A particle in a convex hexagon

The vertices are A(0, 0), B(8, 0), C(9, 1), D(9, 2), E(5, 3) and F(1, 3). Bound the lowest eigenvalue λ of the continuum −∇² with hard walls.

Bounds are rounded outwards (lower ones down, upper ones up), and mean energies are rounded up. Gaps and errors come from the printed bounds.

Each side has a linear function d that vanishes on it, and a point's distance from it is d/|∇d|.

side | function | length | value at (7/2, 3/2) | length/distance
AB | d₁ = y | 8 | 3/2 | 16/3
BC | d₂ = y + 8 − x | √2 | 6 | 1/3
CD | d₃ = 9 − x | 1 | 11/2 | 2/11
DE | d₄ = 17 − x − 4y | √17 | 15/2 | 34/15
EF | d₅ = 3 − y | 4 | 3/2 | 8/3
FA | d₆ = 3x − y | √10 | 9 | 10/9

The area is S = 23, the perimeter P = 21.700, and the last column adds up to Q = 11.893. As d₁ + d₅ = 3, the inradius is R ≤ 3/(1 + 1) ≤ 1.500. With j = 2.4048255… the first zero of J₀, the classical inequalities for convex regions give:

name | inequality | bound
Hersch | λ ≥ (π/2R)² | 1.096
Makai | λ ≥ (πP/4S)² | 0.5490
Faber–Krahn | λ ≥ πj²/S | 0.7899
Pólya–Szegő | λ ≤ j²Q/2S | 1.496
Pólya | λ ≤ (πP/2S)² | 2.197

Next, |∇ψ|² = (∂yψ)² + (∂xψ)². The longest chords in these directions are 3×(0, 1) (between F and (1, 0)) and (26/3)×(1, 0) (between C and (1/3, 1)). On a chord t×v, the squared derivative along v costs at least π²/t², so λ ≥ π²(1/9 + 9/676) ≥ 1.228.

Barta's bound is the infimum of −∇²φ/φ for a positive φ. With φ = d₁ d₃^0.9 d₄^0.2 d₅^0.8 d₆^0.7 that ratio is

0.09/d₃² + 2.72/d₄² + 0.16/d₅² + 2.1/d₆² + 1.6/(d₁d₄) + 1.6/(d₁d₅) + 1.4/(d₁d₆) − 0.36/(d₃d₄) + 3.78/(d₃d₆) − 1.28/(d₄d₅) − 0.28/(d₄d₆) − 1.12/(d₅d₆).

Exact Bernstein coefficients on 20 triangles show it to be at least 0.956. At (4, 1.7), where d = (1.7, 5.7, 5, 6.2, 1.3, 10.3), it is 0.9595. This bound is below Hersch's.

Crouzeix–Raviart elements prove λ₂ ≥ 1.86, so Temple's bound is mean − variance/(1.86 − mean). The trial states are d₁d₂d₃d₄d₅d₆ times a polynomial. The mean energy and variance below belong to the polynomial that is best for Temple, and Rayleigh's upper bound has its own.

degree | terms | mean | variance | Temple | Rayleigh | gap/Rayleigh | time
0 | 1 | 1.663 | 1.87 | no bound | 1.663 | – | 9 ms
1 | 3 | 1.398 | 0.696 | no bound | 1.380 | – | 10 ms
2 | 6 | 1.4238 | 0.5926 | 0.065 | 1.350 | 95% | 10 ms
4 | 15 | 1.500 | 0.312 | 0.633 | 1.328 | 52% | 20 ms
6 | 28 | 1.539 | 0.20478 | 0.901 | 1.321 | 32% | 40 ms
8 | 45 | 1.561 | 0.1587 | 1.030 | 1.3184 | 22% | 60 ms

Lehmann–Goerisch with 811 quintic finite-element functions gives 1.316010 ≤ λ ≤ 1.316011. Measured from the latter, Temple's error at degree 8 is about 120 times Rayleigh's. At E, with 166.0°, ψ grows as r^1.08, but these polynomials as r².